The anatomy of a DQG certificate for phosphine borane (H₃BPH₃) with B–P at 2.8 Å, (8e, 8o)

The model geometry is C3v, with these bond lengths in Å: B–P 1.93; B–H1, B–H2, B–H3 1.22; P–H4, P–H5, P–H6 1.41. Angles: H1–B–P 104°, H4–P–B 118°. Dihedrals: H1–B–P–H4 −60°, H2–B–P–H4 180°. From there B–P is set to 2.8 Å, the pieces moving rigidly. H is the Coulomb Hamiltonian of 8 electrons in the 8 natural orbitals of a ¹A′ CASSCF/cc-pVDZ solution, with 9 inner orbitals (7 a′, 2 a″) kept full. This finite model is defined by its integrals in double precision, and its lower bounds say nothing about the continuum.

Orbitals (Cs labels; main atomic weights; outer means beyond the valence shells):
1 (a′): σ(P–H); P 3s 68%, H4/H5/H6 1s 24%
2 (a′): σ(B–P); P 3p 74%, H4/H5/H6 1s 17%
3 (a′): σ(P–H6); P 3p 46%, H6 1s 35%
4 (a″): σ(P–H4, P–H5); H4/H5 1s 52%, P 3p 46%
5 (a′): σ*(P–H6); P 3p 52%, H6 1s 30%
6 (a″): σ*(P–H4, P–H5); P 3p 52%, H4/H5 1s 45%
7 (a′): σ*(P–H); H4/H5/H6 1s 52%, P 3s 24%
8 (a′): outer P d

The determinant Φ with occupations |22220000⟩ lies at −368.8550 hartree. E is H's lowest singlet eigenvalue, in millihartree (mEh) from there, and −E will be called the correlation energy. Which spin and symmetry blocks of the D, Q and G conditions carry the lower bound, and which squares hold its slack?

Energy bounds are rounded outwards (lower ones down, upper ones up). The gaps and percentages that follow come from the printed numbers, except the channels' shares in Φ and Ψ, which are rounded to add up to 100%.

⟨H⟩ is linear in the one- and two-electron density matrices (the moments), so its minimum under conditions that every state obeys is a lower bound, here certified in interval arithmetic. The minimizing moments are called the optimum. With annihilators a, occupations n = a†a and their total N, ⟨B†B⟩ ≥ 0 for any linear combination B of monomials aa (D), a†a† (Q) or a†a (G). For aaa (T1) or a†aa (T2), the three-electron terms cancel in ⟨B†B + BB†⟩ ≥ 0. T2′ is ⟨B†B + CC†⟩ ≥ 0, where C is of type a†aa and B adds single annihilators to it. The moments are spin-invariant, and obey the sum rules ⟨X(N − 8)⟩ = ⟨XS_z⟩ = 0 for X = 1 or a†a. So the 8 electrons form 10 singlet and 18 triplet pairs, as do the 8 holes. The singlet operators are P(p,q) = (a_p↑a_q↓ + a_q↑a_p↓)/√2, P(p,p) = a_p↑a_p↓ and C(p,q) = (a†_p↑a_q↑ + a†_p↓a_q↓)/√2, and the triplets are represented by R(p,q) = a_p↑a_q↑ and M(p,q) = a†_p↑a_q↓. Each condition thus splits into a singlet and a triplet channel, which are matrices with a row for each operator.

Full CI (924 ¹A′ functions) gives a state Ψ with the leading weights |22220000⟩ 0.957, |22022000⟩ 0.0043, |22200200⟩ 0.0043, |20220002⟩ 0.0024, |22111100⟩ 0.0023, |21121010⟩ 0.0023 and occupations 1.991, 1.976, 1.974, 1.974, 0.027, 0.027, 0.021, 0.012. Ψ proves E ≤ −60.4319 and is numerically exact, so a lower bound's gap to that is its own slack. DQG gives E ≥ −75.22 in 0.6 s, a gap of 14.7881 mEh, or 24% of the correlation energy.

The multipliers found write H − L = Σ w B†B, with L the bound and w ≥ 0 in mEh, up to the sum rules and the spin average. So in Φ the squares add up to −L = 75.22 mEh. These are the largest, with the leading terms of each normalized B (all such details are uncertified).
block | terms of B that annihilate Φ | its other terms | w | ⟨B†B⟩ in Φ | product
G singlet A′ | 0.60 C(2,8) + 0.47 C(3,5) − 0.47 C(4,6) + … | 0.09 C(8,2) + 0.09 C(5,3) − 0.09 C(6,4) − 0.06 C(1,1) + 0.05 C(3,3) + … | 702 | 0.026 | 18.3
Q singlet A′ | 0.71 P†(1,1) − 0.42 P†(1,2) + 0.41 P†(2,2) + … | 0.08 P†(5,5) + 0.08 P†(6,6) + 0.06 P†(8,8) + 0.03 P†(7,7) + 0.01 P†(7,8) | 575 | 0.017 | 9.78
G triplet A′ | 0.54 M(1,7) − 0.43 M(3,5) + 0.43 M(4,6) + … | 0.07 M(5,3) − 0.07 M(6,4) − 0.05 M(7,2) − 0.05 M(7,1) − 0.03 M(8,2) + … | 370 | 0.016 | 5.92
G singlet A′ | 0.47 C(3,7) − 0.39 C(2,5) − 0.35 C(3,5) + … | −0.18 C(3,3) + 0.18 C(4,4) + 0.06 C(7,3) − 0.04 C(5,2) − 0.04 C(5,3) + … | 643 | 0.0086 | 5.53
That is 53% of the sum.

In Ψ they add up to the gap, and the bound would be exact if every B annihilated Ψ. These are the largest there.
block | terms of B that annihilate Φ | its other terms | w | ⟨B†B⟩ in Ψ | product
G triplet A′ | 0.59 M(1,2) − 0.40 M(1,1) + 0.37 M(2,1) + … | 0.03 M(5,3) − 0.03 M(6,4) − 0.02 M(7,1) − 0.02 M(7,2) + 0.01 M(8,1) + … | 459 | 0.0016 | 0.734
G singlet A′ | 0.60 C(2,8) + 0.47 C(3,5) − 0.47 C(4,6) + … | 0.09 C(8,2) + 0.09 C(5,3) − 0.09 C(6,4) − 0.06 C(1,1) + 0.05 C(3,3) + … | 702 | 0.0010 | 0.702
Q singlet A′ | 0.71 P†(1,1) − 0.42 P†(1,2) + 0.41 P†(2,2) + … | 0.08 P†(5,5) + 0.08 P†(6,6) + 0.06 P†(8,8) + 0.03 P†(7,7) + 0.01 P†(7,8) | 575 | 0.0012 | 0.690
Q singlet A′ | 0.80 P†(1,2) + 0.37 P†(3,3) + 0.37 P†(4,4) + … | 0.09 P†(7,7) + 0.02 P†(7,8) + 0.02 P†(5,5) + 0.02 P†(6,6) | 332 | 0.0020 | 0.664
That is 19% of the sum.

Each channel's share of those two sums, over all its squares before rounding, and the bound without it:
channel | rows | in Φ | in Ψ | E ≥ without it | factor on the gap
D singlet | 36 | 14% | 9% | −77.44 | ×1.15
D triplet | 28 | < 1% | 9% | −76.24 | ×1.07
Q singlet | 36 | 25% | 20% | −82.1 | ×1.47
Q triplet | 28 | < 1% | 4% | −75.76 | ×1.04
G singlet | 64 | 46% | 37% | −171.5 | ×7.51
G triplet | 64 | 15% | 21% | −84.2 | ×1.61

Without the G singlet, the optimum violates G, for example on orbitals 2 [σ(B–P)], 3 [σ(P–H6)], 4 [σ(P–H4, P–H5)], 5 [σ*(P–H6)], 6 [σ*(P–H4, P–H5)] and 8 [outer P d]. Take B₁ = a†₈↑a₂↑, B₂ = a†₄↑a₆↑ and B₃ = a†₃↑a₅↑.
rounded mean of | Ψ | optimum
B₁†B₁ = n₂↑(1−n₈↑) = n₂↑ − n₂↑n₈↑ | 0.987 | 0.963
B₂†B₂ = (1−n₄↑)n₆↑ = n₆↑ − n₄↑n₆↑ | 0.008 | 0.029
B₃†B₃ = (1−n₃↑)n₅↑ = n₅↑ − n₃↑n₅↑ | 0.008 | 0.029
B₁†B₂ = a†₂↑a₈↑a†₄↑a₆↑ = −a†₂↑a†₄↑a₈↑a₆↑ | 0.023 | 0.173
B₁†B₃ = a†₂↑a₈↑a†₃↑a₅↑ = −a†₂↑a†₃↑a₈↑a₅↑ | −0.023 | −0.173
B₂†B₃ = a†₆↑a₄↑a†₃↑a₅↑ = −a†₃↑a†₆↑a₅↑a₄↑ | −0.004 | 0.001
For B = B₁ − 2B₂ + 2B₃, the last column gives ⟨B†B⟩ = 0.963 + 4×0.029 + 4×0.029 − 4×0.173 − 4×0.173 − 8×0.001 = −0.197, against 0.899 in Ψ.

Without the G triplet, the optimum violates G, for example on orbitals 1 [σ(P–H)] and 2 [σ(B–P)]. Take B₁ = a†₂↑a₁↓ and B₂ = a†₁↑a₂↓.
rounded mean of | Ψ | optimum
B₁†B₁ = n₁↓(1−n₂↑) = n₁↓ − n₁↓n₂↑ | 0.011 | 0.003
B₂†B₂ = (1−n₁↑)n₂↓ = n₂↓ − n₁↑n₂↓ | 0.004 | −0.002
B₁†B₂ = a†₁↓a₂↑a†₁↑a₂↓ = −a†₁↑a†₁↓a₂↓a₂↑ | −0.003 | −0.007
The last column's −0.002 for B₂ is already impossible, and the cross term makes it worse. For B = B₁ + B₂, ⟨B†B⟩ = 0.003 − 0.002 − 2×0.007 = −0.013, against 0.009 in Ψ.

Without the Q singlet, the optimum violates Q, for example on orbitals 2 [σ(B–P)], 3 [σ(P–H6)] and 5 [σ*(P–H6)]. Take B₁ = a†₅↑a†₅↓, B₂ = a†₃↑a†₃↓ and B₃ = a†₂↑a†₂↓.
rounded mean of | Ψ | optimum
B₁†B₁ = (1−n₅↑)(1−n₅↓) = 1 − n₅↑ − n₅↓ + n₅↑n₅↓ | 0.9808 | 0.9790
B₂†B₂ = (1−n₃↑)(1−n₃↓) = 1 − n₃↑ − n₃↓ + n₃↑n₃↓ | 0.0074 | 0.0079
B₃†B₃ = (1−n₂↑)(1−n₂↓) = 1 − n₂↑ − n₂↓ + n₂↑n₂↓ | 0.0056 | 0.0026
B₁†B₂ = a₅↓a₅↑a†₃↑a†₃↓ = a†₃↑a†₃↓a₅↓a₅↑ | −0.0664 | −0.0746
B₁†B₃ = a₅↓a₅↑a†₂↑a†₂↓ = a†₂↑a†₂↓a₅↓a₅↑ | −0.0341 | −0.0446
B₂†B₃ = a₃↓a₃↑a†₂↑a†₂↓ = a†₂↑a†₂↓a₃↓a₃↑ | 0.0041 | −0.0023
For B = B₁ + 6B₂ + 7B₃, the last column gives ⟨B†B⟩ = 0.9790 + 36×0.0079 + 49×0.0026 − 12×0.0746 − 14×0.0446 − 84×0.0023 = −0.3220, against 0.5918 in Ψ.

Without the D singlet, the optimum violates D, for example on orbitals 2 [σ(B–P)] and 8 [outer P d]. Take B₁ = a₂↓a₂↑ and B₂ = a₈↓a₈↑.
rounded mean of | Ψ | optimum
B₁†B₁ = n₂↑n₂↓ | 0.9814 | 0.9830
B₂†B₂ = n₈↑n₈↓ | 0.0036 | 0.0029
B₁†B₂ = a†₂↑a†₂↓a₈↓a₈↑ | −0.0499 | −0.0735
In the last column the cross term's size exceeds the Cauchy–Schwarz limit √(0.9830×0.0029) = 0.0534. For B = B₁ + 10B₂, ⟨B†B⟩ = 0.9830 + 100×0.0029 − 20×0.0735 = −0.1970, against 0.3434 in Ψ.

Without the D triplet, the optimum violates D, for example on orbitals 2 [σ(B–P)] and 8 [outer P d]. For B = a₈↑a₂↑, B†B = n₂↑n₈↑ has the mean 0.0010 in Ψ, but −0.0015 in that optimum.

Dropping a single symmetry block of G gives these lower bounds, and factors on the gap.
symmetry | rows | singlet | triplet
A′ | 40 | −169.2 (×7.36) | −83.6 (×1.57)
A″ | 24 | −82.9 (×1.52) | −76.33 (×1.08)

Adding three-index channels to DQG, one at a time:
added | rows | E ≥ | gap closed | seconds
T1 doublet | 168 | −64.24 | 74% | 1.3
T1 quartet | 56 | −71.73 | 24% | 0.7
T2′ doublet | 520 | −60.5910 | 99% | 7.4
T2′ quartet | 224 | −64.73 | 71% | 1.5
all four | 968 | −60.5910 | 99% | 9.9